Classical spins with pseudo-dipolar terms on the trillium lattice, with J₁, P₁, J₂ and J₃

The infinite trillium lattice has sites (2,1,−1), (0,0,0), (−1,2,1), (1,−1,2), repeated with periods (4,0,0), (0,4,0) and (0,0,4), with metric R² = x² + y² + z². Each site has a classical unit vector S in three dimensions, and each pair of class 1 has the energy J₁ S·S′ + P₁(n·S)(n·S′), each pair of class 2 has the energy J₂ S·S′ and each pair of class 3 has the energy J₃ S·S′. For the separation (x, y, z) from S to S′, n is the shortest integer vector along it.

class | R² | example | pairs per site
1 | 6 | (2,1,−1) to (0,0,0) | 3
2 | 14 | (0,0,0) to (3,2,1) | 6
3 | 16 | (0,0,0) to (4,0,0) | 3

Bound the ground-state energy per site, E₀, for (J₁, P₁, J₂, J₃) = (−4, 1, 1, 2), (−4, 2, 3, 1), (5, 3, 1, 2) and (4, −1, −1, −2).

Decimal bounds are rounded outwards (lower ones down, upper ones up). Gaps come from the printed bounds.

The Luttinger–Tisza method relaxes |S| = 1 on every site to ⟨|S|²⟩ = 1 on average. The energy is then a quadratic form in Fourier modes, so E₀ ≥ min λ(k), where λ is the lowest eigenvalue of Λ = ½ Σ M e^(ik·r), summed over the separations r from one sublattice to another, with M the matrix of a bond S·MS′. Here k·r = ux + vy + wz, and the sublattices are those of (0,0,0), (1,−1,2), (2,1,−1) and (−1,2,1). The entries of Λ are too long to list.

Symmetric points of the zone, with some exact eigenvalues, are:
k₁ = (0°, 0°, 0°): 3J₃ − J₁ − 5P₁ − 2J₂ (×3), P₁ + 3J₃ − J₁ − 2J₂ (×2), 4P₁ + 3J₃ − J₁ − 2J₂, and six more
k₂ = (45°, 0°, 0°)
k₃ = (45°, 45°, 0°): 2J₂ − J₁ − 2P₁ − J₃ (×2), and ten more
k₄ = (45°, 45°, 45°): 4P₁ − 3J₃ (×4), and eight more

For (−4, 1, 1, 2), the largest singular value of M is 4 in class 1, 1 in class 2 and 2 in class 3, so term by term E₀ ≥ −3·4 − 6·1 − 3·2 = −24.
In floating point, λ = 3, −2.8193, −11.4031, −11.4641 at the symmetric points. The least found is −12.2558, at k = (45°, 45°, 30.2°). A grid of N steps along each reciprocal period misses at most B(2π/N)²/8, where B sums bounds on Λ's second derivatives in those phases. With B = 141/8, the grids N = 8, 64, 8192 (refined only where needed, in interval arithmetic) have the least λ = −12.2160, −12.2543, −12.2558, and so prove E₀ ≥ −13.6, −12.276, −12.2559, in 8 s.
Noncoplanar spins, optimized in the 16-site cell with periods (4,4,0), (4,−4,0), (4,0,8) (directions not listed), have energies per site, coupling by coupling, of (−2.3705, −4.5273, −1.1852, −4) and E ≤ −12.0830. So −12.2559 ≤ E₀ ≤ −12.0830. Relative to the size of the upper bound, the gaps were 99% (terms) and 1.4% (Luttinger–Tisza).

For (−4, 2, 3, 1), the largest singular value of M is 8 in class 1, 3 in class 2 and 1 in class 3, so term by term E₀ ≥ −3·8 − 6·3 − 3·1 = −45.
Here λ = −9, −8.5164, −17.9282, −13.9282 at the symmetric points. The least found is −17.9282, at k₃. With B = 123/4, the grids N = 8, 64, 8192 each have the least λ = −17.9282, and so prove E₀ ≥ −20.3, −17.966, −17.9283, in 10 s.
Noncoplanar spins, optimized in the 8-site cell with periods (4,0,0), (0,4,4), (0,4,−4) (directions not listed), have energies (−3.70517, −7.66528, −5.55775, −1) and E ≤ −17.9282. So −17.9283 ≤ E₀ ≤ −17.9282. The gaps were 151% (terms) and 0.00056% (Luttinger–Tisza, all from the grid and rounding).

For (5, 3, 1, 2), the largest singular value of M is 23 in class 1, 1 in class 2 and 2 in class 3, so term by term E₀ ≥ −3·23 − 6·1 − 3·2 = −81.
Here λ = −16, −24.9136, −20.4681, −22.3923 at the symmetric points. The least found is −25.1680, at k = (39.2°, 0°, 0°). With B = 315/8, the grids N = 8, 64, 8192 have the least λ = −25.1176, −25.1678, −25.16797, and so prove E₀ ≥ −28.2, −25.216, −25.1680, in 100 s. The eigenvector there is elliptical, with axis ratio 0.86 on the first sublattice.
Noncoplanar spins, optimized in the 16-site cell with periods (4,0,0), (0,4,4), (0,8,−8) (directions not listed), have energies (−6.19629, −20.74407, 0, 2) and E ≤ −24.9403. So −25.1680 ≤ E₀ ≤ −24.9403. The gaps were 225% (terms) and 0.91% (Luttinger–Tisza).

For (4, −1, −1, −2), the largest singular value of M is 4 in class 1, 1 in class 2 and 2 in class 3, so term by term E₀ ≥ −3·4 − 6·1 − 3·2 = −24.
Here λ = −12, −8.7732, −4.8990, 2 at the symmetric points. The least found is −12, at k₁. With B = 141/8, the grids N = 8, 64, 8192 each have the least λ = −12, and so prove E₀ ≥ −13.4, −12.022, −12.0001, in 2 s.
Noncoplanar spins with periods (4,0,0), (0,4,0), (0,0,4), pointing along [1,1,1] at (0,0,0); [−1,1,−1] at (3,2,1); [−1,−1,1] at (1,3,2); [1,−1,−1] at (2,1,3), have energies (−4, −4, 2, −6) and E = −12. So −12.0001 ≤ E₀ ≤ −12. The gaps were 100% (terms) and 0.00083% (Luttinger–Tisza, all from the grid and rounding).